The hyperfine ground state of a metal ion with 21 nuclei

A spin 3/2, S₁, has H = Σ A S₁·I (model values, MHz) with 1 × ⁵¹V (I = 7/2, A = 40), 4 × ³¹P (I = 1/2, A = 24), 1 × ¹⁹F (I = 1/2, A = 20), 2 × ¹⁴N (I = 1, A = 12), 4 × ¹⁹F (I = 1/2, A = 8), 1 × ¹H (I = 1/2, A = 6), 6 × ³¹P (I = 1/2, A = 3) and 2 × ¹⁴N (I = 1, A = −1). Bound the lowest energy E₀.

Bounds are rounded outwards (lower ones down, upper ones up), term by term in the sums for δ. Errors come from the printed bounds.

E₀ is at least the sum of the minima of H's parts, and for spins a ≤ b a dot product lies between −a(b+1) and ab. Nucleus by nucleus, E₀ ≥ −40×(3/2)×(7/2 + 1) − 4×24×(1/2)×(3/2 + 1) − 20×(1/2)×(3/2 + 1) − 2×12×1×(3/2 + 1) − 4×8×(1/2)×(3/2 + 1) − 6×(1/2)×(3/2 + 1) − 6×3×(1/2)×(3/2 + 1) − 2×1×(3/2)×1 = −548.

Call the groups' total spins S₂ to S₉. A star of bonds has no sign problem, so by Perron–Frobenius the ground state has each at its largest size, K = 7/2 for S₂, 4×1/2 = 2 for S₃, 1/2 for S₄, 2×1 = 2 for S₅, 4×1/2 = 2 for S₆, 1/2 for S₇, 6×1/2 = 3 for S₈ and 2×1 = 2 for S₉. Lieb–Mattis gives its total spin, S = |7/2 + 2 + 1/2 + 2 + 2 + 1/2 + 3 − 2 − 3/2| = 10. The collinear state gives E₀ ≤ −(3/2)×(40×7/2 + 24×2 + 20×1/2 + 12×2 + 8×2 + 6×1/2 + 3×3 + 1×2) = −378, and group by group E₀ ≥ −40×(3/2)×(7/2 + 1) − 24×(3/2)×(2 + 1) − 20×(1/2)×(3/2 + 1) − 12×(3/2)×(2 + 1) − 8×(3/2)×(2 + 1) − 6×(1/2)×(3/2 + 1) − 3×(3/2)×(3 + 1) − 1×(3/2)×2 = −521.5.

Slice the couplings into nested layers, each with one coupling to a sum of spins S(…):
  16 S₁·S₂ ≥ −16×(3/2)×(7/2 + 1) = −108
  4 S₁·S(2,3) ≥ −4×(3/2)×(11/2 + 1) = −39
  8 S₁·S(2,3,4) ≥ −8×(3/2)×(6 + 1) = −84
  4 S₁·S(2,3,4,5) ≥ −4×(3/2)×(8 + 1) = −54
  2 S₁·S(2…6) ≥ −2×(3/2)×(10 + 1) = −33
  3 S₁·S(2…7) ≥ −3×(3/2)×(21/2 + 1) = −51.75
  3 S₁·S(2…8) ≥ −3×(3/2)×(27/2 + 1) = −65.25
  −S₁·S₉ ≥ −1×(3/2)×2 = −3
So E₀ ≥ −438.

The negative couplings give at least −3, and the positive ones can be treated better. Split S₁ into 3 spins 1/2, and minimize each alone. For spin 1/2 and A > 0 the ground state has every group up and the central spin down, mixed with single flip-flops. Its energy is −ΣAK/2 − δ, where the secular equation reads δ = Σ A²K/(2ΣAK + 2δ − A). Here 2ΣAK = 500 and A²K = 40²×7/2 = 5600, 24²×2 = 1152, 20²×1/2 = 200, 12²×2 = 288, 8²×2 = 128, 6²×1/2 = 18, 3²×3 = 27. The right side falls with δ, so upper and lower bounds alternate, starting from half the largest A:
  δ ≤ 20 gives δ ≥ 5600/500 + 1152/516 + 200/520 + 288/528 + 128/532 + 18/534 + 27/537 ≥ 11.2 + 2.23 + 0.38 + 0.54 + 0.24 + 0.03 + 0.05 = 14.67
  δ ≥ 14.67 gives δ ≤ 5600/489.34 + 1152/505.34 + 200/509.34 + 288/517.34 + 128/521.34 + 18/523.34 + 27/526.34 ≤ 11.45 + 2.28 + 0.4 + 0.56 + 0.25 + 0.04 + 0.06 = 15.04
  δ ≤ 15.04 gives δ ≥ 5600/490.08 + 1152/506.08 + 200/510.08 + 288/518.08 + 128/522.08 + 18/524.08 + 27/527.08 ≥ 11.426 + 2.276 + 0.392 + 0.555 + 0.245 + 0.034 + 0.051 = 14.979
  δ ≥ 14.979 gives δ ≤ 5600/489.958 + 1152/505.958 + 200/509.958 + 288/517.958 + 128/521.958 + 18/523.958 + 27/526.958 ≤ 11.43 + 2.277 + 0.393 + 0.557 + 0.246 + 0.035 + 0.052 = 14.99
So E₀ ≥ −3 − 3×(500/4 + 14.99) = −422.97.

From above, couple spins of sizes a and b to c (a ⊗ b → c), step by step. In a coupled state Sᵢ acts as gᵢS(X) (projection theorem), with g = 1 at first. Joining X to Y adds the energy G times the product S(X)·S(Y), where G = Σ A gᵢgⱼ over the bonds between them:
  Align S(2,3,4,5) to 8: g = 1/16 for spin 1/2, 1/4 for spin 2 and 7/16 for spin 7/2.
  Align S(6,7,8) to 11/2: g = 1/11 for spin 1/2, 4/11 for spin 2 and 6/11 for spin 3.
  S₁ with S(2,3,4,5), 3/2 ⊗ 8 → 13/2: product (48.75 − 3.75 − 72)/2 = −13.5, G = 40×(7/16) + 24×(1/4) + 20×(1/16) + 12×(1/4) = 27.75, energy −374.625; g scales by (3.75 − 13.5)/48.75 = −1/5 and 6/5.
  S(1…5) with S(6,7,8), 13/2 ⊗ 11/2 → 12: product (156 − 48.75 − 35.75)/2 = 35.75, G = 8×(−1/5)×(4/11) + 6×(−1/5)×(1/11) + 3×(−1/5)×(6/11) = −56/55, energy −36.4; g scales by (48.75 + 35.75)/156 = 13/24 and 11/24.
  S(1…8) with S₉, 12 ⊗ 2 → 10: product (110 − 156 − 6)/2 = −26, G = −1×(−13/120) = 13/120, energy −169/60.
So E₀ ≤ −374.625 − 36.4 − 169/60 < −413.84, with S = 10.

Diagonalizing 3706 states certifies −421.76 ≤ E₀ ≤ −421.75 MHz. Measured from the upper end, and relative to the 43.75 that it gains below the collinear state, the errors are 289% for nuclei, 228% for groups, 37% for layers, 2.8% for δ and 18% for the coupled state. At total Sᶻ = 10, ⟨Sᶻ⟩ ≈ −1.294 for S₁, 3.306 for S₂, 1.936 for S₃, 0.486 for S₄, 1.960 for S₅, 1.966 for S₆, 0.492 for S₇, 2.966 for S₈ and −1.817 for S₉, which add up to it apart from rounding.